Testing the pair occupations of four fermion modes

Let pᵢ = ⟨nᵢ⟩ and pᵢⱼ = ⟨nᵢnⱼ⟩, in percent. Does any state, with any mixture of particle numbers, have these values?
  (a) p₁ = 22, p₂ = 58, p₃ = 56, p₄ = 54, p₁₂ = 20, p₁₃ = 18, p₁₄ = 12, p₂₃ = 28, p₂₄ = 20, p₃₄ = 24
  (b) p₁ = 62, p₂ = 60, p₃ = 66, p₄ = 56, p₁₂ = 26, p₁₃ = 40, p₁₄ = 28, p₂₃ = 36, p₂₄ = 28, p₃₄ = 26
  (c) p₁ = 45, p₂ = 60, p₃ = 50, p₄ = 80, p₁₂ = 25, p₁₃ = 45, p₁₄ = 45, p₂₃ = 30, p₂₄ = 55, p₃₄ = 45
  (d) p₁ = 46, p₂ = 60, p₃ = 40, p₄ = 44, p₁₂ = 24, p₁₃ = 14, p₁₄ = 20, p₂₃ = 12, p₂₄ = 20, p₃₄ = 8

(a) A two-body density matrix must obey the N-representability conditions D, G and Q. Their diagonal parts say that a pair's four outcomes have nonnegative probabilities, pᵢⱼ, pᵢ − pᵢⱼ, pⱼ − pᵢⱼ and 100 − pᵢ − pⱼ + pᵢⱼ:
modes | both | first only | second only | neither
1 2 | 20 | 2 | 38 | 40
1 3 | 18 | 4 | 38 | 40
1 4 | 12 | 10 | 42 | 36
2 3 | 28 | 30 | 28 | 14
2 4 | 20 | 38 | 34 | 8
3 4 | 24 | 32 | 30 | 14
For three modes, the unknown ⟨nᵢnⱼnₖ⟩ cancels between opposite outcomes. All three agree with probability 100 − pᵢ − pⱼ − pₖ + pᵢⱼ + pᵢₖ + pⱼₖ (the T1 condition), and i alone differs with pᵢ − pᵢⱼ − pᵢₖ + pⱼₖ (T2):
modes | agree | each alone differs
1 2 3 | 30 | 12, 28, 30
1 2 4 | 18 | 10, 30, 42
1 3 4 | 22 | 16, 26, 36
2 3 4 | 4 | 34, 24, 38

All pass. But X = −n₁ + n₂ + n₃ + n₄ − 1 is a whole number, so X(X − 1)/2 ≥ 0. As n² = n, its mean in percent would be
  100 + 2p₁ − p₂ − p₃ − p₄ − p₁₂ − p₁₃ − p₁₄ + p₂₃ + p₂₄ + p₃₄ = 100 + 44 − 58 − 56 − 54 − 20 − 18 − 12 + 28 + 20 + 24 = −2,
so no state has these values.

(b) For pairs:
modes | both | first only | second only | neither
1 2 | 26 | 36 | 34 | 4
1 3 | 40 | 22 | 26 | 12
1 4 | 28 | 34 | 28 | 10
2 3 | 36 | 24 | 30 | 10
2 4 | 28 | 32 | 28 | 12
3 4 | 26 | 40 | 30 | 4
For triples:
modes | agree | each alone differs
1 2 3 | 14 | 32, 38, 16
1 2 4 | 4 | 36, 34, 26
1 3 4 | 10 | 20, 28, 42
2 3 4 | 8 | 22, 32, 38

All pass. But X = n₁ + n₂ + n₃ + n₄ − 2 is a whole number, so X(X − 1)/2 ≥ 0. Its mean in percent would be
  300 − 2p₁ − 2p₂ − 2p₃ − 2p₄ + p₁₂ + p₁₃ + p₁₄ + p₂₃ + p₂₄ + p₃₄ = 300 − 124 − 120 − 132 − 112 + 26 + 40 + 28 + 36 + 28 + 26 = −4,
so no state has these values.

(c) For pairs:
modes | both | first only | second only | neither
1 2 | 25 | 20 | 35 | 20
1 3 | 45 | 0 | 5 | 50
1 4 | 45 | 0 | 35 | 20
2 3 | 30 | 30 | 20 | 20
2 4 | 55 | 5 | 25 | 15
3 4 | 45 | 5 | 35 | 15
For triples:
modes | agree | each alone differs
1 2 3 | 45 | 5, 50, 0
1 2 4 | 40 | 30, 25, 5
1 3 4 | 60 | 0, 5, 35
2 3 4 | 40 | 20, 30, 10

All pass, and a mixture of occupations has these values: 15% 0000, 5% 0001, 30% 0101, 5% 0110, 20% 1011, 25% 1111.

(d) For pairs:
modes | both | first only | second only | neither
1 2 | 24 | 22 | 36 | 18
1 3 | 14 | 32 | 26 | 28
1 4 | 20 | 26 | 24 | 30
2 3 | 12 | 48 | 28 | 12
2 4 | 20 | 40 | 24 | 16
3 4 | 8 | 32 | 36 | 24
For triples:
modes | agree | each alone differs
1 2 3 | 4 | 20, 38, 38
1 2 4 | 14 | 22, 36, 28
1 3 4 | 12 | 20, 38, 30
2 3 4 | −4 | 36, 40, 28

The negative entry for modes 2, 3 and 4 rules them out. In another form, X = n₂ + n₃ + n₄ − 1 is a whole number, so X(X − 1)/2 ≥ 0. Its mean in percent would be
  100 − p₂ − p₃ − p₄ + p₂₃ + p₂₄ + p₃₄ = 100 − 60 − 40 − 44 + 12 + 20 + 8 = −4,
so no state has these values.